Onsager's bound for 45 ions in a round harmonic trap

45 classical point ions move in three dimensions: 3 of kind A (charge q = 2, stiffness s = 1), 30 of kind B (charge q = 1, stiffness s = 2) and 12 of kind C (charge q = 3, stiffness s = 8). A pair at distance r has the energy qq′/r, and the trap gives each particle qsρ²/2, where ρ is its distance from the centre. A charge 4 of the same sign is fixed at the centre. Enclose the lowest energy E₀.

Bounds are rounded outwards (lower ones down, upper ones up). Percentage gaps come from the printed bounds.

Onsager's idea is to smear each charge over a ball of radius a. By Newton's theorem that can only lower the repulsions, and it adds the self-energy 3q²/(5a). The result is a charged fluid, whose energy is convex in its density, so it can't lie below the fluid's equilibrium.

The fluid. A layer that encloses the charge y balances at ρ³ = y/s, and adds (3/2)(sy²)^(1/3) per unit charge, whose integral is 0.9(sy⁵)^(1/3). Stiffer kinds lie inside, with empty gaps between them.
kind | y | ρ | energy
C | 4 to 40 | 0.794 to 1.71 | 823.97
B | 40 to 70 | 2.714 to 3.271 | 817.68
A | 70 to 76 | 4.121 to 4.236 | 157.19
The total is 1798.84.

Smearing also raises a particle's trap energy by (3/10)qsa². The two costs are least at a³ = q/s, when the ball has the fluid's density, and then total 0.9q²/a. The table uses the unrounded a.
kind | a | cost each | cost in all
A | 1.2599 | 2.85732 | 8.57
B | 0.7937 | 1.13393 | 34.02
C | 0.7211 | 11.23245 | 134.79
Subtracting 177.38 gives E₀ ≥ 1621.4.

The best of 300 numerical descents gives 1621.4 ≤ E₀ ≤ 1636.6. Its particles lie at these ρ:
kind | fluid | crystal | 2a | median distance to the nearest particle of any kind
A | 4.12–4.24 | 3 at 3.98 | 2.52 | 2.40
B | 2.71–3.27 | 30 at 2.96–3.00 | 1.59 | 1.81
C | 0.79–1.71 | 12 at 1.26–1.28 | 1.44 | 1.33

Overlapping balls account for 0.1% of the gap (uncertified, from unrounded values): 30 CC pairs within 1.44, the closest at 1.32. The rest is the smeared crystal's energy above the fluid's. Relative to the correlation energy, 162.2, by which the crystal undercuts the 1798.84 of the fluid, the gap is 9.4%. Other shapes, each at its best size, do no better:
smearing | lower bound | gap
hollow spheres | 1612.6 | 15%
Gaussian clouds | 1615.4 | 13%
balls of one radius, 0.751 | 1619.1 | 11%

By the virial theorem the trap holds a third of E₀, so in any ground state its energy is between 540.4 and 545.6.